Ground-state bootstrap of a Fermi–Pasta–Ulam–Tsingou chain with fixed ends

On the whole of ℝ², with ħ = 1, H = 0.5p_x² + 0.25p_y² + V and
  V = 0.5[x² + (y − x)² + y²] + 0.5[x⁴ + (y − x)⁴ + y⁴] − 0.25(x² + y²).
Bound the ground energy E₀ on both sides.

Bounds, including derived ones, are rounded outwards (lower ones down, upper ones up). Widths, growth factors and percentages come from the printed numbers, and keep two significant digits.

Expanded, V = x⁴ − 2x³y + 3x²y² − 2xy³ + y⁴ + 0.75x² − xy + 0.75y². The ground state is invariant under (x, y) → (−x, −y). The partial derivatives of V are
  V_x = 4x³ − 6x²y + 6xy² − 2y³ + 1.5x − y
  V_y = −2x³ + 6x²y − 6xy² + 4y³ − x + 1.5y
Stationarity, ⟨[H, O]⟩ = 0, gives
  O = xp_x: ⟨p_x²⟩ = 4⟨x⁴⟩ − 6⟨x³y⟩ + 6⟨x²y²⟩ − 2⟨xy³⟩ + 1.5⟨x²⟩ − ⟨xy⟩
  O = yp_y: ⟨p_y²⟩ = −4⟨x³y⟩ + 12⟨x²y²⟩ − 12⟨xy³⟩ + 8⟨y⁴⟩ − 2⟨xy⟩ + 3⟨y²⟩
  O = 0.5xp_y − yp_x: −⟨x⁴⟩ − ⟨x³y⟩ + 3⟨x²y²⟩ − 4⟨xy³⟩ + 2⟨y⁴⟩ − 0.5⟨x²⟩ − 0.75⟨xy⟩ + ⟨y²⟩ = 0
So E₀ = ⟨ε⟩, with ε = 3x⁴ − 6x³y + 9x²y² − 6xy³ + 3y⁴ + 1.5x² − 2xy + 1.5y².

Every state has ⟨O†O⟩ ≥ 0, and the ground state also has ⟨O†[H, O]⟩ ≥ 0, as O cannot lower its energy. For O = ∂_x + W, with a polynomial W, these are ⟨P⟩ ≥ 0 and ⟨N⟩ ≥ 0, where
  P = xV_x + W² − W_x, N = ½V_xx − 2WV_x + 0.5W_x² + 0.25W_y², and likewise in the other variables, with their own ⟨p²⟩ from above as the first term of P.

From below:
  O = ∂_x + 1.8x − 0.6y: P₁ = 4x⁴ − 6x³y + 6x²y² − 2xy³ + 4.74x² − 3.16xy + 0.36y² − 1.8
  O = ∂_y − 0.6x + 2.4y: P₂ = −4x³y + 12x²y² − 12xy³ + 8y⁴ + 0.36x² − 4.88xy + 8.76y² − 2.4
  ε − 0.5P₁ − 0.25P₂ = x⁴ − 2x³y + 3x²y² − 2xy³ + y⁴ − 0.96x² + 0.8xy − 0.87y² + 1.5
This equals 1.22 + vᵀGv, where the positive pivots of G's Gaussian elimination show that it is a sum of squares:
  v = (y², xy, x², 1), G = [1, −1, 0.9, −0.435; −1, 1.2, −1, 0.4; 0.9, −1, 1, −0.48; −0.435, 0.4, −0.48, 0.28], pivots ≈ 1.0, 0.20, 0.14, 0.0044
Hence E₀ ≥ 1.22.

Give weight 1 to x and y and weight 2 to each momentum. Both conditions, for all O up to a total weight, and stationarity, for products of two such O, form a semidefinite program in the moments. Its least and greatest ⟨H⟩ bound E₀, and its duals are checked exactly. The width between the bounds is relative to the zero-point energy, E₀ − min V ≈ 1.45.

constraints | free moments | lower | upper | width | seconds
⟨V⟩ with position moments only | 8 | −0.0001 | none | — | 0.02
weight 2, without ⟨O†[H, O]⟩ ≥ 0 | 7 | 1.27 | none | — | 0.02
weight 2 (8 operators) | 7 | 1.27 | 1.73 | 0.32 | 0.04
weight 3 (16 operators) | 15 | 1.45357 | 1.466 | 0.0086 | 0.06
weight 4 (30 operators) | 24 | 1.4545528 | 1.454629 | 5.3×10⁻⁵ | 0.2
weight 5 (50 operators) | 39 | 1.45455514 | 1.45455523 | 6.2×10⁻⁸ | 0.6

Trial states give E₀ ≤ 1.57 (Hartree product) and E₀ ≤ 1.45455516 (44 oscillator states a variable). The bootstrap's upper bound passes the first at weight 3.

With constraints left out at weight 4, each bound's distance from the opposite end of the best interval, [1.45455514, 1.45455516], grows by the factor in brackets:

restriction | lower | upper
⟨O†O⟩ only without momenta | 1.33 (×53000) | 1.4598 (×71)
⟨O†[H, O]⟩ ≥ 0 only to weight 3, stationarity kept | 1.45357 (×420) | 1.466 (×150)
⟨O†O⟩ only to weight 3 | 1.45419 (×150) | 1.4572 (×36)
no O of weight 4 acts on x | 1.45392 (×270) | 1.4612 (×90)
no O of weight 4 acts on y | 1.45429 (×110) | 1.4601 (×75)

The same constraints bound other means. The further columns are uncertified.

mean of | certified at weight 4 | a loose optimum at weight 2, without ⟨O†[H, O]⟩ ≥ 0 | Hartree product state
x² | [0.26675, 0.26683] | 0.31 | 0.22
y² | [0.20388, 0.20395] | 0.23 | 0.16
xy | [0.07675, 0.07680] | 0.083 | 0 within 10⁻⁴
x⁴ | [0.20051, 0.20056] | 0.15 | 0.14
p_x² | [1.06205, 1.06214] | 0.88 | 1.12

The variance of y is at least 0.203, so the dipole sum rule makes its polarizability at least 8 × 0.203² ≥ 0.329. A Gaussian with variances 0.22 and 0.16 gives E₀ ≤ 1.572, above the best upper bound by 8.1% of the zero-point energy. The harmonic approximation min V + ½Σω, with min V ≈ 0 and ω ≈ 0.57, 1.39, gives 0.98, which is provably too low.